The order of the low levels of He₃⁴⁺ (triangle with sides R and 3R/2 at 120°, R = 1.25 bohr)

Two electrons move in the continuum around fixed nuclei: He(1) is a distance R from He(2) and He(3) is 3R/2 from it, at an angle of 120°, where R = 1.25. In atomic units Ĥ = h₁ + h₂ + 1/r₁₂, with h = −∇²/2 − 2/r_He(1) − 2/r_He(2) − 2/r_He(3). Energies omit the nuclear repulsion, 4/1.25 + 4/1.875 + 4/2.724 ≈ 6.802. The point group is Cs, with He(1) at (1.27, 0, 0), He(2) at (0.14, −0.53, 0) and He(3) at (−1.40, 0.53, 0). Levels are numbered 1¹A′, 2¹A′, … in each sector. How much of their order can be proved?

Bounds are rounded outwards (lower ones down, upper ones up). Gaps come from the printed numbers.

The states of h below −1.47 are counted by the eigenvalues above 1 of its Birman–Schwinger kernel. Expanding that in 1518 Sturmians, with a bound on the rest, shows that eigenvalue number 13 is at most 0.975, so there are only 12: 9×a′ + 3×a″. Gaussian orbitals |i⟩ approximate those, and 9×a′ + 4×a″ more allow for correlation. Bounds on their residuals prove h ≥ Σ eᵢ|i⟩⟨i| − 1.47(1 − P), where P projects on all 25. These are the main ones used below, with their radius about the centre of charge, their mean inverse distance from each kind of centre (which shows where they sit) and their e:

orbital | √⟨r²⟩ | ⟨1/r_He(1)⟩ | ⟨1/r_He(2)⟩ | ⟨1/r_He(3)⟩ | e
1a′ | 1.06 | 1.29 | 1.69 | 0.51 | −4.916
2a′ | 1.51 | 0.91 | 0.72 | 1.45 | −3.900
3a′ | 1.46 | 1.16 | 1.22 | 0.98 | −3.532
1a″ | 1.65 | 0.65 | 0.76 | 0.49 | −2.497
4a′ | 1.7 | 0.70 | 0.73 | 0.61 | −2.441

Without repulsion a configuration has its bare energy, the sum of its e. A state with an electron outside P is only known to lie above −4.916 − 1.47 = −6.386, a ceiling on every bound from these orbitals. Bazley's projection restores part of the repulsion: by Cauchy–Schwarz, 1/r₁₂ is at least the operator that is (Q r₁₂ Q)⁻¹ on a set Q of configurations and 0 elsewhere, so that replacement lowers every level. Here Q holds all 625 products, and the true Ĥ in the same space gives upper bounds (14 s). Each gap is relative to the level's distance below the one-electron ion at −4.912.

level | leading configuration (uncertified) | its bare energy | lower | upper | gap
1¹A′ | (1a′)² 93% | −4.916 − 4.916 = −9.832 | −8.838 | −8.782 | 1.4%
1³A′ | 1a′ 2a′ 95% | −4.916 − 3.900 = −8.816 | −8.293 | −8.281 | 0.36%
2¹A′ | 1a′ 2a′ 81% | −4.916 − 3.900 = −8.816 | −8.174 | −8.148 | 0.80%
2³A′ | 1a′ 3a′ 95% | −4.916 − 3.532 = −8.448 | −7.802 | −7.781 | 0.73%
3¹A′ | 1a′ 3a′ 63% | −4.916 − 3.532 = −8.448 | −7.452 | −7.370 | 3.3%
4¹A′ | (2a′)² 64% | −3.900 − 3.900 = −7.800 | −7.082 | −7.033 | 2.3%
3³A′ | 2a′ 3a′ 98% | −3.900 − 3.532 = −7.432 | −6.969 | −6.955 | 0.69%
1³A″ | 1a′ 1a″ 97% | −4.916 − 2.497 = −7.413 | −6.821 | −6.803 | 0.95%
4³A′ | 1a′ 4a′ 97% | −4.916 − 2.441 = −7.357 | −6.766 | −6.745 | 1.1%
1¹A″ | 1a′ 1a″ 93% | −4.916 − 2.497 = −7.413 | −6.744 | −6.709 | 1.9%
5¹A′ | 1a′ 4a′ 90% | −4.916 − 2.441 = −7.357 | −6.687 | −6.646 | 2.4%

The same calculation puts every other level at −6.515 or above, so exactly 6·1 + 5·3 = 21 states lie lower, counting each level's spin and spatial degeneracy. The proved order is 1¹A′ < 1³A′ < 2¹A′ < 2³A′ < 3¹A′ < 4¹A′ < 3³A′ < 1³A″ < 4³A′ < 1¹A″ < 5¹A′. Repulsion puts 4³A′ below 1¹A″, although 1a′ 4a′ starts 0.056 above 1a′ 1a″.

Separate Temple–Lehmann bounds with correlated Gaussians narrow 1¹A′ to [−8.786979, −8.786715], 1³A′ to [−8.282421, −8.282117] and 1³A″ to [−6.80958, −6.80820].

Where one configuration makes up at least half of both a triplet and a singlet of the same symmetry, the best of these enclosures test Hund's rule. The means are those of the pure configuration in each spin:

configuration | levels | ⟨r₁₂⟩ | ⟨1/r₁₂⟩ | singlet − triplet | lower level
1a′ 2a′ | 1³A′, 2¹A′ | 2.04, 1.68 | 0.563, 0.829 | [0.108117, 0.134421] | triplet
1a′ 3a′ | 2³A′, 3¹A′ | 1.77, 1.44 | 0.656, 1.10 | [0.329, 0.432] | triplet
1a′ 1a″ | 1³A″, 1¹A″ | 1.84, 1.64 | 0.637, 0.786 | [0.06420, 0.10058] | triplet
1a′ 4a′ | 4³A′, 5¹A′ | 1.85, 1.69 | 0.635, 0.786 | [0.058, 0.120] | triplet